Weighted clusters for a compass-type model on the bilayer triangular lattice, K = (1, 1)

Spins 1/2 with Pauli matrices σ = (X, Y, Z) sit on the infinite bilayer triangular lattice. Its 2D cell has two sites (A1, A2), and A1(1,0) is A1 shifted by (1,0) cells. Each cell's seven bonds form two symmetry classes:
class 1, K₁ = 1: x-bonds A1–A1(1,0), A1–A1(0,1), A1–A1(1,−1); y-bonds A2–A2(1,0), A2–A2(0,1), A2–A2(1,−1) (in a layer, making separate nets)
class 2, K₂ = 1: z-bond A1–A2 (rungs, making dimers)
H = Σ K σᵞᵢσᵞⱼ counts each bond once. Here γ is the bond's own axis. Bound the ground-state energy per site, e.

Bounds are rounded outwards (lower ones down, upper ones up), and a tiny safety margin can shift even round values. Gaps and percentages come from the printed numbers.

Let k₁, k₂ be the means of ⟨σᵞσᵞ⟩ over each class. Then e = 3k₁ + 0.5 k₂. A symmetry that permutes the bonds' axes permutes X, Y and Z with them, by a rotation that includes time reversal if the permutation is odd. A site's half of its bonds splits by axis into anticommuting sums, with norms (3, 0.5) at A1. Their squares add, so e ≥ −√(3² + 0.5²) ≥ −3.0414.

Any state bounds e from above. These repeat a unit along the given cell vectors, perhaps with commuting or disjoint gates on top, so that interval arithmetic can evaluate them on the infinite lattice.
optimized unit | repeated by | e ≤
six unentangled spins | (1,1) (1,−2) | −1.1666
six spins with 21 commuting gates exp(−iθSᶻSᶻ), one a bond, in local axes | (1,1) (1,−2) | −1.1944
one 12-site cluster | (3,−3) (1,1) | −1.1999
one 12-site cluster joined by three 4-site gates | (3,−3) (1,1) | −1.2058

For Anderson's cluster bound, spread one cell's total couplings, 6 for k₁ and 1 for k₂, over the matching terms in a cluster, to make an operator W. Averaged over its symmetry copies, ⟨W⟩ = 2e in the ground state, so e ≥ λ/2 for its lowest eigenvalue λ. The weights can be tuned, and other terms added with weights that cancel over equivalent places, since neither changes that average. These are six of 42 clusters tried with tuned weights, each the best trade-off of bound and simplicity in its size range, except III, picked as a weaker contrast:
I, a class-1 triangle with one of its twelve neighbours: A1, A1(1,0), A1(0,1), A2(1,0)
II, a class-2 bond with five of its twelve neighbours: A1, A2, A1(−1,0), A1(0,−1), A1(−1,1), A2(0,−1), A2(−1,1)
III, A1 with its seven neighbours: A1, A2, A1(1,0), A1(−1,0), A1(0,1), A1(0,−1), A1(1,−1), A1(−1,1)
IV, a class-1 triangle with six of its twelve neighbours: A1, A1(1,0), A1(0,1), A1(1,1), A1(1,−1), A1(−1,1), A2, A2(1,0), A2(0,1)
V, a class-1 triangle with eight of its twelve neighbours: A1, A1(1,0), A1(0,1), A1(−1,1), A2(1,0), A2, A2(0,1), A1(1,1), A1(1,−1), A1(2,0), A1(2,−1)
VI, a class-2 bond with its twelve neighbours: A1, A2, A1(1,0), A1(−1,0), A1(0,1), A1(0,−1), A2(1,0), A2(−1,0), A2(0,1), A2(0,−1), A1(1,−1), A1(−1,1), A2(1,−1), A2(−1,1)

The table has certified lower bounds on e, with the number of free weights in brackets. The gap is from a row's best bound to the best trial state's energy, relative to that energy's magnitude, 1.2058.
cluster | sites | bonds by class | equal weights | tuned weights | added pair terms | added four-site terms | gap | seconds
I | 4 | 3+1 | −1.5001 | −1.3525 (1) | −1.3525 (5) | none free | 12% | 0.1
II | 7 | 7+3 | −2.1756 | −1.3150 (4) | −1.3150 (27) | not run | 9.1% | 0.2
III | 8 | 12+1 | −2.0001 | −1.3525 (1) | −1.3525 (5) | −1.3525 (8) | 12% | 0.7
IV | 9 | 12+3 | −1.2755 | −1.2669 (2) | −1.2669 (12) | −1.2668 (131) | 5.1% | 5
V | 11 | 17+3 | −1.5148 | −1.2669 (10) | −1.2495 (73) | not run | 3.6% | 20
VI | 14 | 24+7 | −1.6108 | −1.2595 (2) | −1.2595 (8) | not run | 4.5% | 13
On V, tuned weights close 80% of the gap from −1.5148 and added pair terms 5.6%. The 7 sites of II beat the 8 of III by 0.0375.

Number the sites of IV from 1 to 9. Each row's terms share its weight evenly.
for | terms | equal weight | mean in a ground state of that W | tuned weight
k₁ | 1–2, 1–3, 2–3 | 1.5 | 0.279 | 1.6
k₁ | 1–5, 1–6, 2–4, 2–5, 3–4, 3–6 | 3 | −0.626 | 2.9
k₁ | 7–8, 7–9, 8–9 | 1.5 | −0.310 | 1.5
k₂ | 1–7, 2–8, 3–9 | 1 | −0.625 | 1
Equal weights let k₁ be −0.626 on 1–5 but 0.279 on the equivalent 1–2. Tuning gives these two terms the weights 0.48 and 0.53, and both means become −0.323 in a mixture of the tuned W's lowest states. With these rounded weights, interval Cholesky factorization proves W ≥ −2.5338, so e ≥ −1.2669.

The best lower bound is the table's entry for V with added pair terms, whose certificate isn't printed. So −1.2495 ≤ e ≤ −1.2058, which is 0.0392 to 0.0829 below the unentangled state's −1.1666. Diagonalizing 16 sites with periods (3,−2) (1,2) gives an uncertified −1.0744, which the upper bound rules out for the infinite lattice.
uncertified mean | optimum of cluster V | best trial state | difference × coefficient in e
k₁ | −0.3222 | −0.3222 | 0.0000
k₂ | −0.5656 | −0.4782 | 0.0437
The last column adds up to 0.0437, which is cluster V's gap.

Retuning cluster IV, without added terms, at other values of K₂ gives these bounds, beside its uncertified means:
K₂ | e ≥ | k₁ | k₂
0.25 | −1.0610 | −0.33 | −0.50
0.5 | −1.1258 | −0.33 | −0.53
0.75 | −1.1945 | −0.33 | −0.56
1.25 | −1.3431 | −0.32 | −0.62
1.5 | −1.4229 | −0.31 | −0.65
2 | −1.5927 | −0.30 | −0.71
Used as a trial state at another K₂, the original ground state has energy e + (0.5 k₂)(K₂ − 1), which can't be below that row's bound. Since e ≤ −1.2058, K₂ = 2 gives k₂ ≥ (−1.5927 + 1.2058)/0.5 ≥ −0.774 and K₂ = 0.25 gives k₂ ≤ (−1.0610 + 1.2058)/(−0.375) ≤ −0.386.